Delsarte–Yudin and Cohn–Woo three-point bounds for 21 particles on the sphere S⁹ with the image-screened repulsion 1/r − 1/√(r² + 0.64)

N = 21 classical particles lie on the unit sphere in ℝ¹⁰, and r is the chord between two. The energy E sums 1/r − 1/√(r² + 0.64) over all 210 pairs, and E₀ is its minimum.

Bounds are rounded outwards (lower ones down, upper ones up). The percentages that pairs and triples leave or close come from the printed bounds.

Write 1/r − 1/√(r² + 0.64) as f(t), with t = x·y = 1 − r²/2. The zonal polynomials of S⁹ are P₁ = t, P₂ = (10t² − 1)/9, P₃ = (4t³ − t)/3, P₄ = (56t⁴ − 24t² + 1)/33, … By the addition theorem, each structure factor S_k = 1 + (2/21) Σ_pairs P_k(t) is a sum of squares. For h = Σ c_k P_k,
E = 220.5 c₀ − 10.5 h(1) + Σ_pairs (f − h) + 10.5 Σ_(k≥1) c_k S_k,
so E₀ ≥ 220.5 c₀ − 10.5 h(1) if h ≤ f and c₁, c₂, … ≥ 0.

Where should h touch f? The uniform moments are ⟨t^j⟩ = 0, 1/10, 0, 1/40, … If S₁ to S_m vanished, a particle's 20 partners would have Σ t^j = 21⟨t^j⟩ − 1 = −1, 11/10, −1, −19/40, … up to j = m. Rule m, the Gauss or Radau quadrature for these sums, puts w partners at each root t of a polynomial. As f's derivatives are nonnegative, its Hermite interpolant there is an h ≤ f. Each has c_k ≥ 0, and proves E₀ ≥ 10.5 Σ w f. The last column is the rule's own 1 + Σ w P_(m+1)(t), which no real configuration can make negative. All entries are calculated from the unrounded t and w.
m | polynomial | t (w) | f(t) | lower bound | S_(m+1)
1 | 20t + 1 | −1/20 (20) | 0.08594 | 18.048 | −1.2
2 | (t + 1)(190t − 1) | −1 (1.1), 0.005 (18.9) | 0.03576, 0.09229 | 18.7276 | −0.13
3 | 100t² + 90t − 1 | −0.911 (1.32), 0.011 (18.68) | 0.03810, 0.09299 | 18.7650 | 2.4
At m = 4, the rule has a root outside (−1, 1). Rule 3 has S₅ = 0.38, S₆ = 1.3, S₇ = 0.59, S₈ = 1.4, S₉ = 0.82, and nothing negative up to k = 16, so by duality those degrees add nothing.

For an explicit h of degree 3, round the nodes to −0.9, −0.9, 0, 0 (doubled where h is tangent). Calculated unrounded and shown to 6 decimals, f's divided differences are
order 0: 0.03841, 0.03841, 0.091649, 0.091649
order 1: 0.02811, 0.059155, 0.120426
order 2: 0.034494, 0.068079
order 3: 0.037316
h = 0.03841 + 0.02811(t + 0.9) + 0.034494(t + 0.9)² + 0.037316(t + 0.9)²t
= 0.091649 + 0.120426t + 0.101664t² + 0.037316t³
= 0.101816 + 0.129755 P₁ + 0.091497 P₂ + 0.027987 P₃.
Here f − h = (t + 0.9)²t² f⁽⁴⁾(ξ)/24 ≥ 0, h(1) = 0.351055 and E₀ ≥ 18.764.

Could real particles follow rule 3? Call its shells A, B. The polynomials ℓ_a = Σ ℓ_ak P_k that are 1 on shell a and 0 on the others are 0.0119 − 1.0847 P₁, 0.9881 + 1.0847 P₁. Sums of their products would be uniform averages, so a pair in shell c, at t, would carry 21 Σ ℓ_ak ℓ_bk P_k(t)/n_k − ℓ_a(1)δ_bc − ℓ_b(1)δ_ac triangles with the other sides a and b, where n_k = 1, 10 counts harmonics. The table uses the unrounded t and ℓ.
ab on c | Gram determinant | count
AA on A | −3.002 | −0.102
AB on A | −0.642 | 0.425
BB on A | 0.17 | 18.252
AA on B | −0.642 | 0.03
AB on B | 0.17 | 1.293
BB on B | 1 | 16.385
The count is negative for AA on A. The count is positive, although a negative determinant forbids the triangle, for AB on A and AA on B. About one particle, each of its B partners would see others at azimuthal cosines −0.911 (×1.293), 0.011 (×16.385), so (from the unrounded values) their structure factors on S⁸ would start 0, 0, 0.03, 2.37, 0.42, 1.22.

For three distinct particles x, y, z let u = x·y, v = x·z, p = y·z − uv and q = (1 − u²)(1 − v²). The zonal polynomials of the azimuths about x become Q₀ = 1, Q₁ = p, Q₂ = (9p² − q)/8, Q₃ = (11p³ − 3pq)/8, Q₄ = (143p⁴ − 66p²q + 3q²)/80, Q₅ = (39p⁵ − 26p³q + 3pq²)/16, … Averaged over triples, M_k[i, j] = 19⟨u^i v^j Q_k⟩ + ⟨u^(i+j) (1 − u²)^k⟩ is positive semidefinite, by the same addition theorem, and the Gram determinant requires q ≥ p². A semidefinite program adds this up to total degree D, and interval arithmetic verifies its bound.
D | moments | nearest shells t (w) with w > 0.06, uncertified | lower bound | seconds
6 | 22 | −1 (0.7), −0.75 (0.6), 0.01 (18.5), 0.29 (0.1) | 18.7791 | 0.2
8 | 40 | −1 (0.6), −0.87 (0.5), −0.13 (2.8), 0.03 (16), 0.39 (0.1) | 18.7979 | 0.3
10 | 66 | −1 (0.9), −0.81 (0.3), −0.41 (0.2), −0.02 (14.3), 0.1 (4.4) | 18.8008 | 0.6
12 | 101 | …, −0.87 (0.1), −0.69 (0.1), −0.09 (4), 0.02 (14.2), 0.21 (0.7) | 18.8026 | 0.7
14 | 146 | …, −0.76 (0.2), −0.37 (0.1), −0.04 (10.1), 0.05 (8.4), 0.26 (0.3) | 18.8035 | 8.9
16 | 203 | −1 (0.9), −0.78 (0.2), −0.07 (5.3), 0.03 (12.7), 0.19 (0.7) | 18.8037 | 22

The best of 1000 numerical descents has, numerically, 2 kinds of site (16 + 5). Its pairs lie at t = −1 (×8), −0.809 (×5), 0 (×192), 0.309 (×5), where f = 0.03576, 0.04112, 0.09165, 0.1474 (at the unrounded t). Its verified energy gives 18.8037 ≤ E₀ ≤ 18.8254. Random positions average 23.222, so the correlation energy (the amount that the upper bound saves) is 4.397. Pairs alone leave 1.4% of the correlation energy. Triples close 23.3% of that at D = 6, 54.5% at D = 8, 59.3% at D = 10, 62.3% at D = 12, 63.7% at D = 14 and 64.1% at D = 16, leaving 0.49%.

At D = 8 the gain over pairs (uncertified) falls to 94% without q ≥ p², 60% without M₀, 36% without M₁ and 62% without M₂. It stays above 95% without any one of M₃ and M₄. At D = 16, S₁ to S₅ are 0, 0.0030, 0.0091, 2.5, 0.098 in the relaxed optimum (where 0 means under 10⁻⁴) and 0, 0.021, 0, 2.4, 0.17 in the trial. On the trial, the certificate's slack comes from M₂ (95%) and smaller terms (5%). No pair's slack can exceed the gap, so interval bounds on it show that a ground state has every r ≥ 0.43.